Quenched free energy of a disordered Blume–Capel chain

An infinite chain has spins σ = 0, ±1. A step adds a spin, with weight x^(1 + σσ′) for its bond, times u if it is ±1 or v if it is 0. Steps are independently of type A with (u, v) = (3, 1) or B with (u, v) = (1, 3), equally likely, and x = 2 throughout. Bound γ = lim ⟨ln Z⟩/N = −βf per step.

Bounds are rounded outwards (lower ones down, upper ones up), as are the least and greatest ratios below. Gaps come from the printed numbers.

The state is the last spin, ±1 or 0. From the old state (row) to the new (column), the transfer matrices are A = [15 2; 12 2] and B = [5 6; 4 6].

By Jensen, averaging Z itself bounds γ from above: (1/2)A + (1/2)B = [10 4; 8 4] has the characteristic polynomial λ² − 14λ + 8 and top eigenvalue 7 + √41 ≈ 13.4031, so γ ≤ 2.5955. Multiplying each type's matrix by some c > 0 only adds ⟨ln c⟩ to γ, but can improve this annealed bound (Morita). Annealing shifts the types' frequencies to 0.617 and 0.383, and c = (3, 5) counters that. It gives [35 18; 28 18], with eigenvalue (53 + √2305)/2 ≈ 50.5052, and subtracting (1/2) ln 3 + (1/2) ln 5 leaves γ ≤ 2.5681. Such weights on runs of 2, 3 and 4 steps give 2.5677692, 2.5677691 and 2.5677691. From below, ln Z is convex in the entries' logarithms, so each entry may be replaced by its geometric mean: [8.66025 3.46410; 6.92820 3.46410] has eigenvalue 11.6074, and γ ≥ 2.4516.

End the product of matrices with the column e = (1, 1), which doesn't change γ. A step M after the k steps W multiplies Z by a weighted mean of the ratios of WMe's components to We's, whatever came earlier. So the mean logarithms of the least and greatest ratio bound γ.
k = 0: Ae = (17, 14): 14 to 17; Be = (11, 10): 10 to 11. So (1/2) ln 14 + (1/2) ln 10 ≤ γ ≤ (1/2) ln 17 + (1/2) ln 11, or 2.470 ≤ γ ≤ 2.616.
k = 1: AAe = (283, 232): 116/7 to 283/17; ABe = (185, 152): 76/7 to 185/17; BAe = (169, 152): 76/5 to 169/11; BBe = (115, 104): 52/5 to 115/11. So (1/4) ln(116/7) + (1/4) ln(76/7) + (1/4) ln(76/5) + (1/4) ln(52/5) ≤ γ ≤ (1/4) ln(283/17) + (1/4) ln(185/17) + (1/4) ln(169/11) + (1/4) ln(115/11), or 2.5639 ≤ γ ≤ 2.5697.
k = 2: AAAe = (4709, 3860): 965/58 to 16.640; AABe = (3079, 2524): 631/58 to 10.880; ABAe = (2839, 2332): 583/38 to 15.346; ABBe = (1933, 1588): 397/38 to 10.449; BAAe = (2807, 2524): 631/38 to 16.610; BABe = (1837, 1652): 413/38 to 10.870; BBAe = (1757, 1588): 397/26 to 15.279; BBBe = (1199, 1084): 271/26 to 10.427. The unrounded ratios give 2.56761 ≤ γ ≤ 2.56785.
k = 3: AAAAe = (78355, 64228): 16.639 to 16.640; AAABe = (51233, 41996): 10.879 to 10.880; AABAe = (47249, 38732): 15.345 to 15.346; AABBe = (32171, 26372): 10.448 to 10.449; ABAAe = (47153, 38732): 16.608 to 16.610; ABABe = (30859, 25348): 10.869 to 10.870; ABBAe = (29531, 24260): 15.277 to 15.278; ABBBe = (20153, 16556): 10.425 to 10.426; BAAAe = (46705, 41996): 16.638 to 16.639; BAABe = (30539, 27460): 10.879 to 10.880; BABAe = (28187, 25348): 15.343 to 15.345; BABBe = (19193, 17260): 10.447 to 10.449; BBAAe = (29179, 26372): 16.607 to 16.608; BBABe = (19097, 17260): 10.869 to 10.870; BBBAe = (18313, 16556): 15.273 to 15.274; BBBBe = (12499, 11300): 10.424 to 10.425. The unrounded ratios give 2.5677631 ≤ γ ≤ 2.5677719.

Gaps are relative to the plain annealed bound's excess over the last row's midpoint, 0.0277.
k | sequences | γ ≥ | γ ≤ | gap | time
3 | 16 | 2.5677631 | 2.5677719 | 0.032% | <0.01 s
4 | 32 | 2.56776886 | 2.56776921 | 0.0013% | <0.01 s
5 | 64 | 2.567769086 | 2.567769100 | 5.1×10⁻⁵% | <0.01 s

The periodic chain AB = [83 102; 68 84] grows at 2.5584 per step, below γ. Long pure stretches, with eigenvalues (17 + √265)/2 and (11 + √97)/2, give 2.5780, above γ.